Certified bond orders and charges of 7-azaindole in the Hubbard model

The molecule is C₇H₆N₂, with the SMILES c1cnc2[nH]ccc2c1. Its nine heavy atoms, numbered in that order, have one π orbital each, and the 10 bonds are 1–2–…–9, 1–9 and 4–8. The Hamiltonian is H = −t Σ hᵢⱼ + Σ εᵢnᵢ + U Σ nᵢ↑nᵢ↓, where hᵢⱼ = Σσ (c†ᵢσ cⱼσ + h.c.) hops along a bond. Here t = 1 and U = 3, so energies are in units of t. The site energy εᵢ is −0.5 on nitrogen 3, −3 on nitrogen 5, and 0 elsewhere.

Consider the lowest state of this finite lattice model with 10 π electrons and total spin S = Sᶻ = 0, or the equal mixture if there are several. We bound its expectation values of 12 local operators X, such as h₆₇, n₅, n₂↑n₂↓ and S₆·S₇. A bond's order is ⟨hᵢⱼ⟩/2.

Bounds are rounded outwards (lower ones down, upper ones up). Ratios and percentages come from the printed numbers.

The Hückel levels are −3.653, −2.060, −1.463, −1, −0.643, 0.733, 1.072, 1.409 and 2.106, so 10 free electrons close a shell below a gap of 1.376. Atom by atom, the frontier orbitals are (0.07, 0.36, 0.16, −0.33, −0.10, 0.57, 0.47, −0.27, −0.31) at −0.643 and (0.11, 0.44, −0.43, 0.09, 0.09, −0.44, 0.23, 0.27, −0.52) at 0.733. A Lanczos vector of spin 0 over 15,876 determinants shows that the lowest singlet has ⟨H⟩ ≤ −10.0702, against −9.0459 for the best determinant found, a correlation energy of 1.0243. So that singlet's ⟨X⟩ lies between the least and greatest values over all moments that obey its ceiling on ⟨H⟩, make ⟨A†B⟩ a positive semidefinite matrix, and have ⟨A†Z⟩ = 0 for Z = Σnᵢ − 10 and the total Sᶻ and S⁺. They are also invariant under spin rotations. A and B run over 1, cᵢσ, nᵢ, nᵢ↑nᵢ↓, cᵢ↑cᵢ↓ and the spins Sᵢ and the families below, together with adjoints, spin-rotated images and i ↔ j.

level | added | moments | ⟨H⟩ ≥ | room under the ceiling | room/correlation energy | seconds for all X
1 | nᵢ↓cᵢ↑ on the 9 atoms | 378 | −10.5755 | 0.5053 | 49% | 2.9
2 | Sᶻᵢcⱼ↑ + S⁻ᵢcⱼ↓ on the 10 bonds | 825 | −10.2884 | 0.2182 | 21% | 13
3 | nᵢcⱼ↑ on the 10 bonds; c†ᵢσ cⱼσ′ and cᵢσ cⱼσ′ on the 10 bonds | 1974 | −10.2477 | 0.1775 | 17% | 110
4 | stationarity conditions, ⟨[H, A†B]⟩ = 0, true of any eigenstate, for A and B of the form cᵢ↑ or nᵢ↓cᵢ↑ | 2062 | −10.2447 | 0.1745 | 17% | 140

Each end of each interval on ⟨X⟩ has its own verified certificate.

X | free electrons | level 1 | level 2 | level 3 | level 4 | trial state
h₁₂ | 1.294 | [0.17, 1.79] | [0.52, 1.61] | [0.594, 1.569] | [0.723, 1.421] | 1.115
h₁₉ | 1.384 | [0.23, 1.83] | [0.62, 1.68] | [0.694, 1.637] | [0.832, 1.500] | 1.242
h₂₃ | 1.330 | [0.22, 1.81] | [0.61, 1.66] | [0.679, 1.615] | [0.821, 1.478] | 1.227
h₅₆ | 0.657 | [−0.03, 1.45] | [0.25, 1.19] | [0.306, 1.144] | [0.539, 0.960] | 0.726
h₆₇ | 1.691 | [0.33, 1.89] | [0.83, 1.78] | [0.895, 1.754] | [1.049, 1.569] | 1.440
h₆₇ − h₅₆ | 1.034 | [−0.73, 1.67] | [−0.11, 1.36] | [−0.029, 1.296] | [0.224, 0.953] | 0.714
n₂ | 0.932 | [0.59, 1.43] | [0.73, 1.27] | [0.761, 1.240] | [0.903, 1.105] | 0.991
n₅ | 1.843 | [1.33, 1.99] | [1.49, 1.95] | [1.527, 1.929] | [1.647, 1.840] | 1.770
n₂↑n₂↓ | 0.217 | [0.00, 0.47] | [0.02, 0.33] | [0.029, 0.311] | [0.086, 0.232] | 0.143
n₅↑n₅↓ | 0.849 | [0.36, 0.99] | [0.51, 0.95] | [0.546, 0.930] | [0.655, 0.845] | 0.777
S₅·S₆ | −0.041 | [−0.53, 0.53] | [−0.25, 0.04] | [−0.210, 0.025] | [−0.157, 0.004] | −0.060
S₆·S₇ | −0.268 | [−0.72, 0.72] | [−0.60, −0.14] | [−0.581, −0.179] | [−0.499, −0.221] | −0.418

Level 4 proves that bond 6–7 has a higher order than 5–6. No level proves that the interaction lowers ⟨n₂↑n₂↓⟩ or that the interaction lowers ⟨S₆·S₇⟩, as in the trial state. Subtracting level 4's intervals of h₆₇ and h₅₆ would give [0.089, 1.030], 1.29 times as wide as bounding the difference itself. Stationarity narrows the intervals by 28% for h₁₂ up to 58% for n₂.

A worse trial state raises the ceiling. At level 3 the interval for h₅₆ then grows like this:

ceiling raised by | room | interval | width/√room
0 | 0.1775 | [0.306, 1.144] | 2.0
0.2 | 0.3775 | [0.092, 1.318] | 2.0
0.5 | 0.6775 | [−0.153, 1.497] | 2.0
3 | 3.1775 | [−1.254, 2.000] | 1.8

From the first row to the third, the width goes as the room to the power 0.51, near the ½ expected if the least energy at fixed ⟨X⟩ is quadratic in ⟨X⟩.